Certifying the spin gap of a C₁₂H₁₂ non-Kekulé diradical with one heptagon in the Hubbard model

The molecule is C₁₂H₁₂, with the SMILES [CH2]C(=C)C=C1C=CC=C([CH2])C=C1. Its 12 carbons, numbered in that order, have one π orbital each, and the 12 bonds are 1–2–3, 4–5–…–10, 11–12, 2–4, 5–12 and 9–11. The Hamiltonian is H = −t Σ hᵢⱼ + U Σ nᵢ↑nᵢ↓, where hᵢⱼ = Σσ (c†ᵢσ cⱼσ + h.c.) hops along a bond. Here t = 1 and U = 1.5, so energies are in units of t.

For 12 π electrons in this finite lattice model, E(S) is the lowest energy with total spin S. Which spin lies lowest, and by how much?

Bounds are rounded outwards (lower ones down, upper ones up). Gaps and ratios come from the rounded numbers.

The Hückel levels are −2.201, −1.849, −1.433, −1.257, −0.373, 0 (twice), 0.586, 0.840, 1.613, 1.966 and 2.109, so 12 free electrons leave an open shell, with two in the two orbitals at 0. That level is spanned by |1⟩ − |3⟩ and |1⟩ − |4⟩ + |6⟩ − |8⟩ + |10⟩. The odd ring on atoms 5, 6, 7, 8, 9, 11 and 12 puts the graph outside Lieb's theorem. The table has the first four of the seven possible spins.

S | multiplets | free electrons | E(S) ≤ (Lanczos vector)
0 | 226,512 | −14.23 | −10.446
1 | 382,239 | −14.23 | −10.527
2 | 196,625 | −13.27 | −9.877
3 | 44,044 | −11.17 | −8.307

The trial states suggest Δ = E(0) − E(1) ≈ 0.081, but a positive lower bound on Δ needs a lower bound on E(0) above −10.527. We minimize ⟨H⟩ over moments for which ⟨A†B⟩ is a positive semidefinite matrix, and verify the dual solution in interval arithmetic. The sector enters as ⟨A†Z⟩ = 0 for Z = Σnᵢ − 12 and the total Sᶻ − S and S⁺, which annihilate a multiplet's top state. Moments are averaged over the symmetry (1↔3). Rung 0 draws A and B from 1, cᵢσ, nᵢ, nᵢ↑nᵢ↓, cᵢ↑cᵢ↓ and the spins Sᵢ, and each later rung adds a family, all together with adjoints, spin-rotated images and i ↔ j.

rung | added | moments | seconds | E(0) ≥ | E(1) ≥ | Δ ≥ | Δ ≤
0 | – | 413 and 758 | 1 | −14.208 | −14.207 | −3.681 | 3.761
1 | nᵢ↓cᵢ↑ on the 12 atoms | 580 and 1092 | 1.7 | −11.100 | −10.919 | −0.573 | 0.473
2 | Sᶻᵢcⱼ↑ + S⁻ᵢcⱼ↓ on the 12 bonds | 1190 and 2352 | 10 | −10.776 | −10.705 | −0.249 | 0.259
3 | nᵢcⱼ↑ on the 12 bonds | 2149 and 4297 | 50 | −10.756 | −10.687 | −0.229 | 0.241

No rung proves Δ > 0: the last leaves 0.310 between the bounds on E(0), which is 3.8 times the expected gap. The differences of each rung's two lower bounds, −0.181, −0.071 and −0.069 from rung 1 on, are only estimates, and rungs 1, 2 and 3 have the sign opposite to the trial states'.

Fixing Sᶻ = 0 alone could never prove this order, since the triplet has such a component too. At rung 1 the bound with no condition on the spin is −11.100, against −11.100 for S = 0.

Some uncertified moments at rung 3, beside the symmetry-averaged trial states', are:

moment | S = 0, optimum | S = 0, trial | S = 1, optimum | S = 1, trial
⟨Sᶻ₁⟩ | 0.000 | 0.000 | 0.299 | 0.314
⟨Sᶻ₂⟩ | 0.000 | 0.000 | −0.048 | −0.059
⟨Sᶻ₄⟩ | 0.000 | 0.000 | 0.123 | 0.146
⟨Sᶻ₅⟩ | 0.000 | 0.000 | −0.016 | −0.041
⟨Sᶻ₆⟩ | 0.000 | 0.000 | 0.117 | 0.148
⟨Sᶻ₇⟩ | 0.000 | 0.000 | −0.021 | −0.045
⟨Sᶻ₈⟩ | 0.000 | 0.000 | 0.117 | 0.143
⟨Sᶻ₉⟩ | 0.000 | 0.000 | −0.014 | −0.026
⟨h₁₂⟩ | 1.166 | 1.236 | 1.170 | 1.186
⟨h₂₄⟩ | 0.954 | 0.781 | 0.952 | 0.912
⟨h₄₅⟩ | 1.226 | 1.387 | 1.200 | 1.246
⟨h₅₆⟩ | 1.030 | 0.870 | 1.039 | 1.058
⟨h₅,₁₂⟩ | 0.890 | 0.867 | 0.899 | 0.831
⟨h₆₇⟩ | 1.245 | 1.355 | 1.232 | 1.212
⟨h₇₈⟩ | 1.283 | 1.182 | 1.289 | 1.323
⟨h₈₉⟩ | 0.971 | 1.010 | 0.963 | 0.932
electrons per orbital at −0.373 | 1.856 | 1.856 | 1.798 | 1.899
electrons per orbital at 0.000 | 1.003 | 1.010 | 1.004 | 1.001
electrons per orbital at 0.586 | 0.108 | 0.104 | 0.156 | 0.072
electrons per orbital at 0.840 | 0.079 | 0.064 | 0.093 | 0.072

For other values of U the first rungs give these lower bounds on Δ.

U | E(1) ≤ | E(0) ≤ | difference | rung 1 | rung 2
1 | −11.647 | −11.579 | 0.068 | −0.364 | −0.159
2 | −9.520 | −9.434 | 0.086 | −0.775 | −0.337
4 | −6.541 | −6.461 | 0.080 | −1.302 | −0.552
8 | −3.747 | −3.696 | 0.051 | −1.342 | −0.509
16 | −1.953 | −1.925 | 0.028 | −0.901 | −0.299